Rydberg blockade on a king's graph with vacancies (25 atoms), at detuning Δ = 0.5

25 atoms sit on a square grid of spacing 1 (dots are empty):
  1  2  3  4  .  .
  5  6  7  8  9 10
 11 12 13 14 15 16
  .  . 17 18 19 20
 21 22 23 24  . 25
A radius of 1.6 blockades 65 pairs. No such pair may be doubly excited. In units of half the Rabi frequency, H = −Σ σˣᵢ − Δk on the allowed configurations, where k counts excited atoms and Δ = 0.5. Bound the lowest energy E₀.

Bounds, including those on Hψ/ψ, ⟨k⟩ and the cliques' levels, are rounded outwards (lower ones down, upper ones up). Widths come from the printed bounds.

Keeping the blockade only inside the cliques {1,2,5,6}, {3,4,7,8}, {9,10,15,16}, {11,12}, {13,14}, {17,18,23,24}, {19,20,25}, {21,22} enlarges the space, which can only lower the energy. Each clique is then a superatom whose drive grows as √size, with lowest level −(0.5 + √(0.25 + 4×4))/2 > −2.266, −(0.5 + √(0.25 + 4×3))/2 = −2 and −(0.5 + √(0.25 + 4×2))/2 > −1.687, so E₀ ≥ −4×2.266 − 2 − 3×1.687 = −16.125.

Off-diagonal elements are ≤ 0, so E₀ ≥ min Hψ/ψ for any ψ > 0 (Barta). The N(k) configurations with k excitations leave at most F(k) atoms free to be excited. Take ψ = 0.63ᵏ. Then Hψ/ψ (last column) is lowest for an excited set that leaves the most free:
k | N | such a set | its free atoms | F | −k/0.63 − 0.5k − 0.63F ≥
0 | 1 | {} | {1…25} | 25 | −15.75
1 | 25 | {21} | {1…20,23,24,25} | 23 | −16.58
2 | 235 | {21,25} | {1…18,23,24} | 20 | −16.78
3 | 1076 | {1,11,21} | {3,4,7,8,9,10,13…20,23,24,25} | 17 | −16.98
4 | 2610 | {1,11,21,25} | {3,4,7,8,9,10,13…18,23,24} | 14 | −17.17
5 | 3429 | {1,3,11,21,25} | {9,10,13…18,23,24} | 10 | −16.74
6 | 2389 | {1,3,11,13,21,23} | {9,10,15,16,19,20,25} | 7 | −16.94
7 | 805 | {1,3,11,13,21,23,25} | {9,10,15,16} | 4 | −17.14
8 | 100 | {1,3,9,11,13,19,21,23} | {} | 0 | −16.7
So this ψ gives E₀ ≥ −17.17. From above, ψ = 0.65ᵏ weights the rows by N×0.4225ᵏ ≈ 1, 10.6, 41.9, 81.2, 83.2, 46.2, 13.6, 1.93, 0.102. The unrounded weights give ⟨k⟩ ≥ 3.566, so E₀ ≤ −(0.5 + 2/0.65)⟨k⟩ ≤ −12.75.

Now let ψ be any function of k. Barta gives E₀ ≥ −16.95 if every ratio r(k) = ψ(k+1)/ψ(k) has F(k)r(k) ≤ 16.95 − 0.5k − k/r(k−1). Rounding each down:
  r(0) = 16.95/25 → 0.678
  r(1) = (16.95 − 0.5 − 1/0.678)/23 → 0.651
  r(2) = (16.95 − 1 − 2/0.651)/20 → 0.643
  r(3) = (16.95 − 1.5 − 3/0.643)/17 → 0.634
  r(4) = (16.95 − 2 − 4/0.634)/14 → 0.617
  r(5) = (16.95 − 2.5 − 5/0.617)/10 → 0.634
  r(6) = (16.95 − 3 − 6/0.634)/7 → 0.64
  r(7) = (16.95 − 3.5 − 7/0.64)/4 → 0.628
and finally 16.95 − 4 − 8/0.628 ≈ 0.21 ≥ 0. This is a tridiagonal eigenproblem with squared off-diagonals (k+1)F(k) = 25, 46, 60, 68, 70, 60, 49, 32. Rayleigh's upper bound replaces F(k) by its mean (k+1)N(k+1)/N(k), giving 25, 2²×235/25 ≈ 37.6, 3²×1076/235 ≈ 41.2, 4²×2610/1076 ≈ 38.8, 5²×3429/2610 ≈ 32.8, 6²×2389/3429 ≈ 25.1, 7²×805/2389 ≈ 16.5, 8²×100/805 ≈ 7.95.

Barta's and Rayleigh's bounds, each optimized separately, with parameters counted after symmetry and widths relative to the 9.4865 that driving provably gains below −4:
  ψ(k), from the two tridiagonal eigenvalues (8 parameters): [−16.9416, −12.8086], 44%
  a factor per excited atom (25 parameters, 0.3 s): [−15.4126, −13.4206], 21%
  × a function of k (32 parameters, 0.3 s): [−14.9096, −13.4293], 16%
  × a factor per free atom (52 parameters, 3 s): [−13.8773, −13.4805], 4.2%
  eigenvector (all 10,670 configurations): [−13.4866, −13.4865]

Eigenvectors also give E₀ ≥ −12.5162 at Δ = 0.25 and −14.5592 at 0.75. By concavity in Δ, the ground state's ⟨k⟩ lies between 4(13.4865 − 12.5162) = 3.8812 and 4(14.5592 − 13.4865) = 4.2908.